Weighted clusters for a compass–Γ-type model on a 4/9-depleted body-centred cubic lattice, K = (−1, −1), Γ = 1

Spins 1/2 with Pauli matrices σ = (X, Y, Z) sit on an infinite body-centred cubic lattice with 4/9 of its sites removed. Its 3D cell has five sites (A, B1 to B4), and B2(−1,0,0) is B2 shifted by (−1,0,0) cells. Each cell's twelve bonds form two symmetry classes:
class 1, K₁ = −1: x-bonds B1–B2, B1–B2(−1,0,0), B3–B4, B3–B4(−1,0,0) (making chains)
class 2, K₂ = −1: y-bonds A–B1, A–B2(−1,−1,0), A–B3, A–B4(0,0,−1); z-bonds A–B1(1,0,0), A–B2(0,−1,0), A–B3(−1,0,0), A–B4(−1,0,−1) (making one-dimensional strands)
H = Σ K σᵞᵢσᵞⱼ + Γ Σ (σᵅᵢσᵝⱼ + σᵝᵢσᵅⱼ) counts each bond once, with Γ = 1. Here γ is the bond's own axis, and α and β are the other two. Bound the ground-state energy per site, e.

Bounds are rounded outwards (lower ones down, upper ones up). Gaps and percentages come from the printed numbers.

Let k₁, k₂ be the means of ⟨σᵞσᵞ⟩ over each class and g₁, g₂ those of ⟨σᵅσᵝ + σᵝσᵅ⟩ over each class. Then e = −0.8 k₁ − 1.6 k₂ + 0.8 g₁ + 1.6 g₂. A symmetry that permutes the bonds' axes permutes X, Y and Z with them, by a rotation that includes time reversal if the permutation is odd. One bond is diagonal in Bell states, with levels 1, 1, −3, 1. Term by term, e ≥ −(12/5) × 3 = −7.2000.

Any state bounds e from above. These repeat a unit along the given cell vectors, perhaps with commuting or disjoint gates on top, so that interval arithmetic can evaluate them on the infinite lattice.
optimized unit | repeated by | e ≤
ten unentangled spins | (1,1,−1) (1,0,0) (0,1,1) | −2.2387
ten spins with 24 commuting gates exp(−iθSᶻSᶻ), one a bond, in local axes | (1,1,−1) (1,0,0) (0,1,1) | −2.6812
one 12-site and one 8-site cluster | (2,0,0) (1,−1,−1) (0,1,−1) | −2.5637
two 10-site clusters joined by two 4-site and four 3-site gates | (2,0,0) (1,1,−1) (0,1,1) | −2.7551

For Anderson's cluster bound, spread one cell's total couplings, −4 for k₁, −8 for k₂, 4 for g₁ and 8 for g₂, over the matching terms in a cluster, to make an operator W. Averaged over its symmetry copies, ⟨W⟩ = 5e in the ground state, so e ≥ λ/5 for its lowest eigenvalue λ. The weights can be tuned, and other terms added with weights that cancel over equivalent places, since neither changes that average. These are five of 38 clusters tried with tuned weights, each the best trade-off of bound and simplicity in its size range, except IV, picked as a weaker contrast:
I, B1 with its four neighbours: B1, A, A(−1,0,0), B2, B2(−1,0,0)
II, B1 with its four neighbours and two further sites: B1, A, A(−1,0,0), B2, B2(−1,0,0), B3(−1,0,0), B4(−1,0,−1)
III, B1 with its four neighbours and three further sites: B1, A(−1,0,0), A, B2(−1,0,0), B2, B1(−1,0,0), B3(−1,0,0), B4(−1,0,−1)
IV, a class-2 square with four of its 14 neighbours: A, B3, A(1,0,0), B4(0,0,−1), B4, B3(0,0,−1), B4(−1,0,0), B3(1,0,−1)
V, B1 with its four neighbours and six further sites: B1, A, A(−1,0,0), B2(−1,−1,0), B2, B2(−1,0,0), A(0,1,0), B1(1,0,0), B1(−1,0,0), B3(−1,0,0), B4(−1,0,−1)

The table has certified lower bounds on e, with the number of free weights in brackets. The gap is from a row's best bound to the best trial state's energy, relative to that energy's magnitude, 2.7551.
cluster | sites | bonds by class | equal weights | tuned weights | added pair terms | added four-site terms | gap | seconds
I | 5 | 2+2 | −3.7613 | none free | −3.3489 (9) | none free | 22% | 0.1
II | 7 | 2+6 | −3.8890 | −3.5136 (2) | −3.2034 (20) | not run | 16% | 0.7
III | 8 | 3+7 | −3.7978 | −3.4272 (12) | −3.1283 (124) | not run | 14% | 12
IV | 8 | 4+4 | −3.6526 | none free | −3.2382 (11) | not run | 18% | 0.5
V | 11 | 4+12 | −3.3314 | −3.2133 (10) | not run | not run | 17% | 11
On III, tuned weights close 36% of the gap from −3.7978 and added pair terms 29%. The 7 sites of II beat the 8 of IV by 0.0348.

Number the sites of V from 1 to 11. Each row's terms share its weight evenly.
for | terms | equal weight | mean in a ground state of that W | tuned weight
k₁ | 1–5, 1–6 | −2 | 0.416 | −2.8
k₁ | 5–8, 6–9 | −2 | 0.631 | −1.2
k₂ | 1–2, 1–3 | −4/3 | 0.317 | −2.6
k₂ | 2–4, 3–4 | −4/3 | 0.446 | −0.9
k₂ | 2–8, 3–9 | −4/3 | 0.401 | −0.9
k₂ | 2–10, 2–11, 3–10, 3–11 | −8/3 | 0.498 | −2.2
k₂ | 5–7, 6–7 | −4/3 | 0.345 | −1.4
g₁ | 1–5, 1–6 | 2 | −0.927 | 3
g₁ | 5–8, 6–9 | 2 | −1.349 | 1
g₂ | 1–2, 1–3 | 4/3 | −0.644 | 3.1
g₂ | 2–4, 3–4 | 4/3 | −0.938 | 0.8
g₂ | 2–8, 3–9 | 4/3 | −0.653 | 1.3
g₂ | 2–10, 2–11, 3–10, 3–11 | 8/3 | −0.952 | 2
g₂ | 5–7, 6–7 | 4/3 | −0.861 | 0.8
Equal weights let g₂ be −0.952 on 2–10 but −0.644 on the equivalent 1–2. Tuning gives these two terms the weights 0.50 and 1.6, and both means become −0.853 in a mixture of the tuned W's lowest states. With these rounded weights, interval Cholesky factorization proves W ≥ −16.0682, so e ≥ −3.2137. The table's −3.2133 comes from a separate certificate, with the weights tuned to seven decimals.

The best lower bound is the table's entry for III with added pair terms, whose certificate isn't printed. So −3.1283 ≤ e ≤ −2.7551, which is 0.5164 to 0.8896 below the unentangled state's −2.2387. Diagonalizing 10 sites with periods (2,0,0) (1,0,−1) (0,1,0) gives an uncertified −2.6282, which the upper bound rules out for the infinite lattice.
uncertified mean | optimum of cluster III | best trial state | difference × coefficient in e
k₁ | 0.3861 | 0.2731 | 0.0904
k₂ | 0.4273 | 0.3511 | 0.1219
g₁ | −0.9696 | −1.1148 | −0.1162
g₂ | −0.8500 | −0.6770 | 0.2768
The last column adds up to 0.3729, which differs from cluster III's gap of 0.3732 owing to rounding.

Retuning cluster III, without added terms, at other values of Γ gives these bounds, beside its uncertified means:
Γ | e ≥ | k₁ | k₂ | g₁ | g₂
0.25 | −1.8026 | 0.63 | 0.51 | −0.68 | −0.87
0.5 | −2.3153 | 0.58 | 0.49 | −0.87 | −0.90
0.75 | −2.8622 | 0.53 | 0.48 | −0.95 | −0.92
1.25 | −4.0029 | 0.47 | 0.46 | −1.02 | −0.94
1.5 | −4.5855 | 0.44 | 0.45 | −1.04 | −0.94
2 | −5.7633 | 0.41 | 0.44 | −1.06 | −0.95
Used as a trial state at another Γ, the original ground state has energy e + (0.8 g₁ + 1.6 g₂)(Γ − 1), which can't be below that row's bound. Since e ≤ −2.7551, Γ = 2 gives 0.8 g₁ + 1.6 g₂ ≥ (−5.7633 + 2.7551)/1 ≥ −3.009 and Γ = 0.25 gives 0.8 g₁ + 1.6 g₂ ≤ (−1.8026 + 2.7551)/(−0.75) ≤ −1.270.